LiHe⁴⁺ at a bond length of 0.8 in a magnetic field of 5, m = −1: a lower bound from the local energy, built term by term

An electron moves around two fixed nuclei on the z axis: A, of charge 3, at z = −0.4, and B, of charge 2, at z = 0.4. Its distances are a from A, b from B and ρ from the axis. A magnetic field of strength 5 is parallel to z. In the symmetric gauge, and with spin left out, it adds 5²/8 times the squared distance from the axis, and 5/2 times the angular momentum about it. E is the lowest level with angular momentum −1 about the z axis. In atomic units, without the constant Coulomb energy between A and B,
  H = −∇²/2 + V, with V = −3/a − 2/b − 5/2 + 25ρ²/8.
A large variational calculation gives E ≈ −2.95661 (computed), and the continuum for this symmetry starts at 2.5. The task is to prove a lower bound without a basis set.

Use the prolate spheroidal coordinates λ = 5(a + b)/4 and μ = 5(a − b)/4, and let p = λ² − μ², so that λ ≥ 1, −1 ≤ μ ≤ 1 and V = (1 − μ²)(λ² − 1)/2 − 5/2 − 25λ/(2p) + 5μ/(2p). The lowest state is unique and has no nodes beyond those that its symmetry forces, so it is χ times a function of λ and μ, where χ = x − iy. As ∇²χ = 0, ∇²(χf) = χΔf, where Δf = ∇²f + 2∇χ·∇f/χ. Then
  |∇λ|² = 25(λ² − 1)/(4p), |∇μ|² = 25(1 − μ²)/(4p), ∇λ·∇μ = 0, Δλ = 25λ/p, Δμ = −25μ/p.

The local energy of φ = χ exp(−S) is
  W = Hφ/φ = V + ΔS/2 − |∇S|²/2.
For any state ψ of this form, integration by parts gives ⟨ψ|H − W|ψ⟩ = ∫|∇ψ − ψ∇φ/φ|²/2 ≥ 0, so E ≥ inf W (Barta's inequality). Here S must be finite inside the region. It may have cusps, but no kink across a surface, which would add a delta function to W. W is concave in the coefficients of S, so optimizing them is a convex problem with one constraint for each configuration, and only a few constraints are active. Adding a multiple of f to S changes W at the rate Δf/2 − ∇S·∇f. It can raise the best bound by at most its coefficient times the sum of these rates, weighted by the active constraints' Lagrange multipliers. Limits are for ε → 0⁺. Where W diverges, the constraint is that its leading coefficient is not negative, and the rates are those of that coefficient. The rates use the printed coefficients. Multipliers and optimized values are only computed. The multipliers add up to 1, apart from those where W diverges, and negligible ones are left out. “Proved” means that W ≥ the bound, with its denominators cleared, was verified rigorously for all configurations by Bernstein subdivision. Proved bounds are rounded down, and the gaps and their percentages come from the bounds and E as printed.

Start with S = αλ + βμ, for which
  W = −25α²(λ² − 1)/(8p) − 25β²(1 − μ²)/(8p) + (1 − μ²)(λ² − 1)/2 − 5/2 + 25(α − 1)λ/(2p) + 5(1 − 5β)μ/(2p).
With β = 0.2 and α = 1, E ≥ −5.7 is proved, which leaves a gap of 2.7 to the computed E.
At the optimum, the active constraints are:
  (1) λ = 3, μ = −1 (on the axis, 0.80 from A): W = −25α²/8 + 75α/16 + 25β/16 − 15/2, multiplier 1
  (2) λ = 1 + ε, μ = 1 (at B): εW → 25α/4 − 25β/4 − 5, multiplier 0.25
Constraint (1) lies on μ = −1, where
  W = −25α²/8 − 5/2 + 5(5β − 1)/(2(λ² − 1)) + 25(α − 1)λ/(2(λ² − 1)).

Each new term comes from a scan of simple ones, with constants sized from the variational wave function. Every candidate in turn is added, with all the coefficients roughly optimized, and one is picked by how much of the gap it closes, with a penalty for a long Δf. The other candidates shown are sampled afterwards, favouring those that gain, but leaving out any that beat it or nearly tie. Pairs of the candidates shown are tried too, though some may be skipped. A pair is kept only if it looks clearly better than those tried that include the term picked and have no tiny coefficient. The search also tries dropping a term that it added earlier, or changing any constant in it. These tries are reported only when they are adopted.

Round 1. About 70 candidates are tried for a term γf, including these:
  f = λμ², Δf = 25(λ − 3λμ²)/(2p).
  f = λ²(1 − μ²), Δf = −25(1 − 4λ² − μ²)/(2p).
  f = ln(1 + λ − μ), Δf = (100(λ + μ)/(1 + λ − μ) + 25(μ² − λ²)/(1 + λ − μ)²)/(4p).
  f = 1/(4 + μ), Δf = (100μ/(4 + μ)² + 50(1 − μ²)/(4 + μ)³)/(4p).
  f = 1/(4 − μ), Δf = (50(1 − μ²)/(4 − μ)³ − 100μ/(4 − μ)²)/(4p).
  f = ln(4 + μ), Δf = (25(μ² − 1)/(4 + μ)² − 100μ/(4 + μ))/(4p).
  f = ln(4 − μ), Δf = (100μ/(4 − μ) − 25(1 − μ²)/(4 − μ)²)/(4p).
With all the coefficients optimized again:
  f | rates at (1), (2) | weighted sum | best γ | bound
  λμ² | −11, −6.3 | −13 | −0.29 | −4.49
  λ²(1 − μ²) | 28, 13 | 31 | 0.089 | −3.31
  ln(1 + λ − μ) | −0.75, 13 | 2.5 | no gain (meaning under about 1% of what is left to gain)
  1/(4 + μ) | −0.17, 0.25 | −0.11 | −9.0 | −5.13
  1/(4 − μ) | 0.063, −0.69 | −0.11 | −9.2 | −5.12
  ln(4 + μ) | 0.52, −1.3 | 0.20 | 4.3 | −5.11
  ln(4 − μ) | −0.31, 2.1 | 0.22 | 4.3 | −5.10
Keep λ²(1 − μ²), so that S = αλ + βμ + γλ²(1 − μ²).
With γ = 0.09, β = 0.3 and α = 0.95, E ≥ −3.32 is proved, which leaves a gap of 0.36.
At the optimum, the active constraints are:
  (1) λ = 2.08, μ = −0.31 (0.71 from A): multiplier 0.9
  (2) λ = 1.98, μ = 0.62 (0.54 from B): multiplier 0.1

Round 2. About 70 candidates are tried for a term δf, including these:
  f = 1/(10 + λ − μ), Δf = (50(λ² − μ²)/(10 + λ − μ)³ − 100(λ + μ)/(10 + λ − μ)²)/(4p).
  f = (1 − μ²)(λ² − 1)/(5 + λ)², Δf = (200(λ² − μ²)/(5 + λ)² + 400(λ − λ³ − λμ² + λ³μ²)/(5 + λ)³ + 150(1 − 2λ² − μ² + λ⁴ + 2λ²μ² − λ⁴μ²)/(5 + λ)⁴)/(4p).
  f = ln(1 + λ), Δf = (100λ/(1 + λ) − 25(λ² − 1)/(1 + λ)²)/(4p).
  f = 1/(5 + λ + μ), Δf = (100(μ − λ)/(5 + λ + μ)² + 50(λ² − μ²)/(5 + λ + μ)³)/(4p).
  f = μ²/λ, Δf = 25(1/λ − μ²/λ³ − 6μ²/λ)/(2p).
  f = μ/λ, Δf = −25(μ/λ³ + 3μ/λ)/(2p).
  f = 1/λ, Δf = −25(1/λ³ + 1/λ)/(2p).
With all the coefficients optimized again:
  f | rates at (1), (2) | weighted sum | best δ | bound
  1/(10 + λ − μ) | 0.0058, −0.019 | 0.0033 | 8.5 | −3.29
  (1 − μ²)(λ² − 1)/(5 + λ)² | −0.089, 0.13 | −0.067 | −3.8 | −3.10
  ln(1 + λ) | −0.32, 0.033 | −0.28 | −0.48 | −3.21
  1/(5 + λ + μ) | 0.020, 0.033 | 0.021 | 5.1 | −3.22
  μ²/λ | 0.64, −0.57 | 0.52 | 0.014 | −3.30
  μ/λ | −0.090, −0.77 | −0.16 | −0.12 | −3.29
  1/λ | 0.59, 0.42 | 0.57 | 0.15 | −3.27
Keep (1 − μ²)(λ² − 1)/(5 + λ)², so that S = αλ + βμ + γλ²(1 − μ²) + δ(1 − μ²)(λ² − 1)/(5 + λ)².
With δ = −4, γ = 0.15, β = 0.26 and α = 0.97, E ≥ −3.105 is proved, which leaves a gap of 0.15.
At the optimum, the active constraints are:
  (1) λ = 2.49, μ = −0.55 (0.78 from A): multiplier 0.78
  (2) λ = 1.24, μ = 0.09 (0.46 from B): multiplier 0.2
  (3) λ = 2.2, μ = 0.8 (0.56 from B): multiplier 0.02

Round 3. About 70 candidates are tried for a term ηf, including these:
  f = (1 − μ²)(λ² − 1), Δf = 50.
  f = ln(2 + μ), Δf = (25(μ² − 1)/(2 + μ)² − 100μ/(2 + μ))/(4p).
  f = λμ³, Δf = 25λ(3μ − 7μ³)/(2p).
  f = μ²/λ.
One more from the sample is left out, because its weighted sum of rates is unreliable.
With all the coefficients optimized again:
  f | rates at (1), (2), (3) | weighted sum | best η | bound
  (1 − μ²)(λ² − 1) | −3.8, 19, 14 | 1.1 | 0.047 | −3.065
  ln(2 + μ) | 0.18, −1.3, −0.80 | −0.14 | −0.38 | −3.047
  λμ³ | −1.5, 1.3, −6.2 | −1.0 | −0.030 | −3.076
  μ²/λ | 0.27, 3.0, −1.0 | 0.79 | 0.064 | −3.053
Keep ln(2 + μ), so that S = αλ + βμ + γλ²(1 − μ²) + δ(1 − μ²)(λ² − 1)/(5 + λ)² + η ln(2 + μ).
With η = −0.38, δ = −3.6, γ = 0.156, β = 0.44 and α = 0.92, E ≥ −3.051 is proved, which leaves a gap of 0.094.
At the optimum, the active constraints are:
  (1) λ = 2.45, μ = −0.53 (0.77 from A): multiplier 0.68
  (2) λ = 1.22, μ = 0.23 (0.40 from B): multiplier 0.16
  (3) λ = 3.1, μ = −0.3 (1.1 from A): multiplier 0.08
  (4) λ = 1.9, μ = −1 (on the axis, 0.36 from A): multiplier 0.04
  (5) λ = 1.74, μ = 0.66 (0.43 from B): multiplier 0.04

Round 4. About 60 candidates are tried for a term ζf, including these:
  f = μ⁶, Δf = 75(5μ⁴ − 9μ⁶)/(2p).
  f = 1/(5 + λ + μ).
  f = ln(1.3 − μ), Δf = (100μ/(1.3 − μ) − 25(1 − μ²)/(1.3 − μ)²)/(4p).
  f = ln(2 − μ), Δf = (100μ/(2 − μ) − 25(1 − μ²)/(2 − μ)²)/(4p).
  f = λμ, Δf = 0.
With all the coefficients optimized again:
  f | rates at (1), (2), (3), (4), (5) | weighted sum | best ζ | bound
  μ⁶ | 0.80, 0.16, 0.074, −29, 1.6 | −0.52 | no gain
  1/(5 + λ + μ) | 0.045, −0.11, 0.096, −0.20, 0.015 | 0.013 | 3.6 | −3.019
  ln(1.3 − μ) | −0.39, 0.78, −0.052, −2.1, 3.1 | −0.10 | −0.013 | −3.046
  ln(2 − μ) | −0.26, 0.90, −0.011, −1.6, 1.9 | −0.022 | no gain
  λμ | 2.2, −1.5, 1.2, 5.8, −3.3 | 1.5 | 0.026 | −3.028
Keep 1/(5 + λ + μ), so that S = αλ + βμ + γλ²(1 − μ²) + δ(1 − μ²)(λ² − 1)/(5 + λ)² + η ln(2 + μ) + ζ/(5 + λ + μ).
With ζ = 3.7, η = −0.24, δ = −3.1, γ = 0.145, β = 0.4474 and α = 1.006, E ≥ −3.023 is proved, which leaves a gap of 0.066.

In all, S = 1.006λ + 0.4474μ + 0.145λ²(1 − μ²) − 3.1(1 − μ²)(λ² − 1)/(5 + λ)² − 0.24 ln(2 + μ) + 3.7/(5 + λ + μ)
gives E ≥ −3.023. The gap is 2.4% of the first one, and 1.2% of the binding energy. Optimized, all the terms give −3.019, and leaving out one that was added earlier would give:
  without λ²(1 − μ²): −3.99
  without (1 − μ²)(λ² − 1)/(5 + λ)²: −3.22
  without ln(2 + μ): −3.049